Lower bounds from spin-reflection positivity for an acyclic C₁₂H₁₄ non-Kekulé diradical in the Hubbard model

The molecule is C₁₂H₁₄, with the SMILES [CH2]C([CH2])=C(C=C)C=C(C=C)C=C. Its 12 carbons, numbered in that order, have one π orbital each, and the 11 bonds are 1–2–3, 4–5–6, 7–8–9–10, 11–12, 2–4, 4–7 and 8–11. The Hamiltonian is H = −t Σ hᵢⱼ + U Σ nᵢ↑nᵢ↓, where hᵢⱼ = Σσ (c†ᵢσ cⱼσ + h.c.) hops along a bond. Here t = 1 and U = 3, so energies are in units of t.

E(M) is the lowest energy of this finite lattice model with 12 π electrons and Sᶻ = M, that is, with total spin at least M. We certify these energies and the spin gap.

Bounds are rounded outwards (lower ones down, upper ones up), unless marked ≈. Differences and percentages come from the printed numbers, and errors marked < are rounded up.

Atoms 1, 3, 4, 6, 8, 10 and 12 form one sublattice, against five in the other, and we start from half the difference, M = 1. Exchange particles and holes for the down spins, with a sign on one sublattice. A state becomes a 792×792 matrix W, indexed by the occupations a of seven up electrons and b of seven down holes. H acts as L(W) = TW + WT + D∘W, where T is the spinless hopping, ∘ multiplies entries, and D(a, b) = 21 − 3a·b. The cross term is minus a Gram matrix.

Replacing a Hermitian W by |W| can't raise that term and changes no other, so some lowest state has W₀ ⪰ 0 (Lieb). If W ≻ 0 and L(W) ⪰ eW, then E(1) tr(W₀W) = tr(W₀L(W)) ≥ e tr(W₀W). This matrix form of Barta's bound needs only 792×792 factorizations for 627,264 amplitudes. The Hückel levels are ±2.187, ±1.813, ±1.203, ±1, ±0.695 and 0 (twice). W = 1 has L(W) = 2T, so the lowest seven give e ≈ 2×(−6.898) = −13.796. The best determinant found gives −6.43659 and a converged Lanczos vector −7.52058. Errors below are measured from the latter, as shares of the correlation energy between the two, 1.08399.

The matrix exp(−βT) is a projected spin-density-wave state, and multiplying its entries by exp(−gD), a Gutzwiller factor, keeps it positive. With tr W² = 1 and δ = 10⁻⁷ added to the diagonal, the largest e and the Rayleigh quotient bracket E(1) (a dash is below −100):

β | g = 0 | g = 0.05 | g = 0.1 | g = 0.2 | g = 0.3
0.3 | [−9.6, −4.9] | [−10.0, −4.5] | [−10.4, −4.1] | [−11.1, −3.2] | [−11.7, −2.5]
0.5 | [−10.8, −6.1] | [−8.7, −5.9] | [−9.1, −5.6] | [−9.9, −4.8] | [−10.7, −3.8]
0.7 | [−38, −6.5] | [−12.8, −6.59] | [−8.31, −6.4] | [−9.2, −5.8] | [−10.0, −4.8]
1.5 | [–, −6.0] | [−50, −6.65] | [−21, −7.06] | [−8.49, −7.17] | [−8.9, −6.58]
3 | [–, −5.5] | [−68, −6.3] | [−32, −6.88] | [−17.0, −7.31] | [−14.0, −6.95]
10 | [–, −5.3] | [–, −6.1] | [−82, −6.77] | [−63, −7.24] | [−68, −6.93]

The best lower bound here, at β = 0.7 and g = 0.1, errs by 73%, and the best upper bound, at β = 3 and g = 0.2, by 19%. The latter state's own lower bound is worse than that of W = 1. Lanczos vectors grown from W = 1 needn't be positive, so δ is tuned for their lower bounds.

steps | least eigenvalue of W | δ | E(1) ≥ | error | E(1) ≤ | error
4 | −0.03 | 0.1 | −10.18 | 245% | −6.039 | 137%
8 | −0.01 | 0.1 | −9.09 | 145% | −7.181 | 31%
12 | −0.01 | 0.1 | −10.98 | 319% | −7.470 | 4.7%
16 | −0.009 | 0.3 | −11.82 | 397% | −7.5162 | 0.40%
24 | −10⁻⁴ | 0.001 | −10.41 | 267% | −7.52054 | 0.0037%
32 | −2×10⁻⁵ | 10⁻⁴ | −8.28 | 70% | −7.52058 | <0.0010%

After 92 Lanczos steps, W's eigenvalues begin 0.802, 0.253, 0.236, 0.236 and 0.162, and seven of the 792 are below 10⁻⁷. With δ = 10⁻⁹ it proves −7.52060 ≤ E(1) ≤ −7.52058, in 9.8 s. Other sectors go the same way.

M | size of W | free electrons | E(M) ≥ | E(M) ≤ | E(M) − E(M − 1)
0 | 924 | −13.796 | −7.5206 | −7.5205 | –
1 | 792 | −13.796 | −7.5206 | −7.5205 | [−0.0001, 0.0001]
2 | 495 | −12.406 | −6.7282 | −6.7281 | [0.7923, 0.7925]
3 | 220 | −10.406 | −5.7146 | −5.7145 | [1.0135, 1.0137]
4 | 66 | −8.000 | −4.4365 | −4.4364 | [1.2780, 1.2782]
5 | 12 | −4.374 | −2.3758 | −2.3757 | [2.0606, 2.0608]
6 | 1 | 0.000 | 0.0000 | 0.0000 | [2.3757, 2.3758]

So E(1) belongs to a triplet, no state lies more than 0.0001 below it, and the lowest state of higher spin is 0.7923 to 0.7925 above it, against 1.390 for free electrons.